Weighted clusters for the spin-1/2 XXZ model on the diamond lattice, Δ = 0.5

Spins 1/2 sit on the infinite diamond lattice. Its 3D cell has two sites (A1, A2), and A2(1,0,0) is A2 shifted by (1,0,0) cells. Each cell's four bonds are equivalent, with J = 1: A1–A2, A1–A2(1,0,0), A1–A2(0,1,0), A1–A2(0,0,−1).
H = Σ J (SˣᵢSˣⱼ + SʸᵢSʸⱼ + Δ SᶻᵢSᶻⱼ) counts each bond once, with Δ = 0.5 and ħ = 1. Bound the ground-state energy per site, e.

Bounds are rounded outwards (lower ones down, upper ones up). Unless stated otherwise, gaps and percentages come from the printed numbers.

Let t be the mean of ⟨SˣSˣ + SʸSʸ⟩ over the bonds and z that of ⟨SᶻSᶻ⟩ over the bonds. Then e = 2t + z. One bond splits by its total Sᶻ, with levels −0.625, 0.375, 0.125. Term by term, e ≥ −2 × 0.625 = −1.2500.

Any state bounds e from above. These repeat a unit along the given cell vectors, perhaps with commuting or disjoint gates on top, so that interval arithmetic can evaluate them on the infinite lattice.
optimized unit | repeated by | e ≤
two unentangled spins | (1,0,0) (0,1,0) (0,0,1) | −0.5 + 10⁻⁶
two spins with 4 commuting gates exp(−iθSᶻSᶻ), one a bond, in local axes | (1,0,0) (0,1,0) (0,0,1) | −0.5840
one 16-site cluster | (2,0,0) (1,0,2) (1,−2,0) | −0.5570
one 14-site cluster joined by three 4-site and one 2-site gate | (2,−1,0) (1,0,2) (0,2,1) | −0.5860

For Anderson's cluster bound, spread one cell's total couplings, 4 for t and 2 for z, over the matching terms in a cluster, to make an operator W. Averaged over its symmetry copies, ⟨W⟩ = 2e in the ground state, so e ≥ λ/2 for its lowest eigenvalue λ. The weights can be tuned, and other terms added with weights that cancel over equivalent places, since neither changes that average. These are six of 24 clusters tried with tuned weights, each the best trade-off of bound and simplicity in its size range, except IV, picked as a weaker contrast:
I, A1 with its four neighbours: A1, A2, A2(1,0,0), A2(0,1,0), A2(0,0,−1)
II, a bond with its six neighbours: A1, A2, A1(−1,0,0), A1(0,−1,0), A1(0,0,1), A2(1,0,0), A2(0,1,0), A2(0,0,−1)
III, A1 with three of its four neighbours and six further sites: A1, A2(1,0,0), A2(0,1,0), A2(0,0,−1), A1(1,−1,0), A1(−1,1,0), A1(1,0,1), A1(−1,0,−1), A1(0,1,1), A1(0,−1,−1)
IV, A1 with three of its four neighbours and six further sites: A1, A2(1,0,0), A2(0,1,0), A2(0,0,−1), A1(1,0,0), A1(0,1,0), A1(0,0,−1), A2(1,1,0), A2(1,0,−1), A2(0,1,−1)
V, A1 with its four neighbours and six further sites: A1, A2, A2(1,0,0), A2(0,1,0), A2(0,0,−1), A1(−1,0,0), A1(0,−1,0), A1(0,0,1), A1(1,0,0), A1(0,1,0), A1(0,0,−1)
VI, A1 with its four neighbours and nine further sites: A1, A2, A2(1,0,0), A2(0,1,0), A2(0,0,−1), A1(1,0,0), A1(0,1,0), A1(0,0,−1), A1(1,−1,0), A1(−1,1,0), A1(1,0,1), A1(−1,0,−1), A1(0,1,1), A1(0,−1,−1)

The table has certified lower bounds on e, with the number of free weights in brackets. The gap is from a row's best bound to the best trial state's energy, relative to that energy's magnitude, 0.5860.
cluster | sites | bonds | equal weights | tuned weights | added pair terms | added four-site terms | gap | seconds
I | 5 | 4 | −0.6781 | none free | none free | none free | 16% | <0.1
II | 8 | 7 | −0.6760 | −0.6513 (2) | −0.6508 (4) | −0.6508 (12) | 11% | 0.8
III | 10 | 9 | −0.7073 | −0.6738 (2) | −0.6649 (8) | −0.6633 (57) | 13% | 3
IV | 10 | 12 | −0.6915 | none free | −0.6643 (2) | −0.6640 (12) | 13% | 1
V | 11 | 10 | −0.7312 | −0.6432 (6) | −0.6262 (20) | not run | 6.9% | 2
VI | 14 | 13 | −0.6644 | −0.6280 (6) | −0.6120 (28) | not run | 4.4% | 18
On VI, tuned weights close 46% of the gap from −0.6644 and added pair terms 20%. The 8 sites of II beat the 10 of IV by 0.0132.

Number the sites of VI from 1 to 14. Each row's terms share its weight evenly.
for | terms | equal weight | mean in a ground state of that W | tuned weight
t | 1–2 | 4/13 | −0.383 | 0.1
t | 1–3, 1–4, 1–5 | 12/13 | −0.194 | 2.7
t | 3–6, 4–7, 5–8 | 12/13 | −0.319 | 0.4
t | 3–9, 3–11, 4–10, 4–13, 5–12, 5–14 | 24/13 | −0.319 | 0.8
z | 1–2 | 2/13 | −0.144 | 0.6
z | 1–3, 1–4, 1–5 | 6/13 | −0.039 | −0.2
z | 3–6, 4–7, 5–8 | 6/13 | −0.079 | 0.5
z | 3–9, 3–11, 4–10, 4–13, 5–12, 5–14 | 12/13 | −0.079 | 1.1
Equal weights let t be −0.383 on 1–2 but −0.194 on the equivalent 1–3. Tuning gives these two terms the weights 0.10 and 0.90, and both means become −0.280 in a mixture of the tuned W's lowest states. For total Sᶻ = 0, 1, 2, 3, 4, W's lowest levels are −1.2562, −1.2528, −1.2419, −1.2210, −1.1613, and no other sector goes below the least of them. With these rounded weights, interval Cholesky factorization proves W ≥ −1.2563, so e ≥ −0.6282. The table's −0.6280 comes from a separate certificate, with the weights tuned to seven decimals.

That optimum still tells apart operators that the lattice makes equivalent. Added terms equalize the sets (a), (b) and (c) in turn, each the best of up to four tried, using 16 of the 22 further free weights.
set | added terms | mean just before its turn | weight
(a) | SˣSˣ + SʸSʸ on 1–6, 1–7, 1–8 | 0.212 | 0.33
(a) | SˣSˣ + SʸSʸ on 1–9, 1–10, 1–11, 1–12, 1–13, 1–14 | 0.212 | −0.21
(a) | SˣSˣ + SʸSʸ on 2–3, 2–4, 2–5 | 0.224 | 0.06
(a) | SˣSˣ + SʸSʸ on 3–4, 3–5, 4–5 | 0.218 | −1.03
(a) | SˣSˣ + SʸSʸ on 6–7, 6–8, 7–8 | 0.260 | 0.03
(a) | SˣSˣ + SʸSʸ on 6–9, 6–11, 7–10, 7–13, 8–12, 8–14 | 0.241 | 0.52
(a) | SˣSˣ + SʸSʸ on 9–11, 10–13, 12–14 | 0.241 | 0.3
(a) | SˣSˣ + SʸSʸ on 9–14, 10–12, 11–13 | 0.260 | 0
(b) | Sᶻ₁Sᶻ₆, Sᶻ₁Sᶻ₇, Sᶻ₁Sᶻ₈ | −0.0001 | 0.24
(b) | Sᶻ₁Sᶻ₉, Sᶻ₁Sᶻ₁₁, Sᶻ₁Sᶻ₁₃, Sᶻ₁Sᶻ₁₀, Sᶻ₁Sᶻ₁₂, Sᶻ₁Sᶻ₁₄ | 0.0002 | −0.17
(b) | Sᶻ₂Sᶻ₃, Sᶻ₂Sᶻ₄, Sᶻ₂Sᶻ₅ | 0.014 | 0.12
(b) | Sᶻ₃Sᶻ₄, Sᶻ₃Sᶻ₅, Sᶻ₄Sᶻ₅ | −0.005 | −0.67
(b) | Sᶻ₆Sᶻ₇, Sᶻ₆Sᶻ₈, Sᶻ₇Sᶻ₈ | −0.006 | 0.02
(b) | Sᶻ₆Sᶻ₁₁, Sᶻ₇Sᶻ₁₃, Sᶻ₆Sᶻ₉, Sᶻ₇Sᶻ₁₀, Sᶻ₈Sᶻ₁₂, Sᶻ₈Sᶻ₁₄ | 0.016 | 0.3
(b) | Sᶻ₉Sᶻ₁₁, Sᶻ₁₀Sᶻ₁₃, Sᶻ₁₂Sᶻ₁₄ | 0.022 | 0.17
(b) | Sᶻ₁₀Sᶻ₁₂, Sᶻ₁₁Sᶻ₁₃, Sᶻ₉Sᶻ₁₄ | −0.005 | −0.01
(c) | SˣSˣ + SʸSʸ on 2–9, 2–10, 2–11, 2–12, 2–13, 2–14 | −0.239 | −0.2
(c) | SˣSˣ + SʸSʸ on 3–7, 3–8, 4–6, 4–8, 5–6, 5–7 | −0.223 | 0.23
(c) | SˣSˣ + SʸSʸ on 3–13, 3–14, 4–11, 4–12, 5–9, 5–10 | −0.223 | −0.03
The eight earlier weights are now 0.32, 1.27, 0.82, 1.59, −0.06, 0.62, 0.5, 0.94. With this rounding, W ≥ −1.2289, so e ≥ −0.6145, a gain of 0.0137. With unrounded weights, the three steps bring 48%, 48% and 4% of the gain. The table's −0.6120 comes from a separate certificate, with all 28 free weights tuned to seven decimals.

The best lower bound is the table's entry for VI with added pair terms, whose certificate isn't printed. So −0.6120 ≤ e ≤ −0.5860, which is 0.0860 to 0.1120 below the unentangled state's −0.5. Quantum Monte Carlo on 1024 sites at temperature 1/40 gives an uncertified −0.5916 ± 0.0002, 78% of the way from the lower bound to the upper.
uncertified mean | optimum of cluster VI | best trial state | difference × coefficient in e
t | −0.2765 | −0.2665 | 0.0200
z | −0.0590 | −0.0530 | 0.0060
The last column adds up to 0.0260, which is cluster VI's gap.

Retuning cluster V, without added terms, at other values of Δ gives these bounds, beside its uncertified means:
Δ | e ≥ | t | z
−0.1 | −0.5698 | −0.29 | −0.05
0.1 | −0.5919 | −0.29 | −0.06
0.3 | −0.6162 | −0.29 | −0.06
0.7 | −0.6736 | −0.28 | −0.08
0.9 | −0.7113 | −0.26 | −0.11
1.3 | −0.8223 | −0.19 | −0.17
Used as a trial state at another Δ, the original ground state has energy e + (2z)(Δ − 0.5), which can't be below that row's bound. Since e ≤ −0.5860, Δ = 1.3 gives z ≥ (−0.8223 + 0.5860)/1.6 ≥ −0.148 and Δ = −0.1 gives z ≤ (−0.5698 + 0.5860)/(−1.2) ≤ −0.013.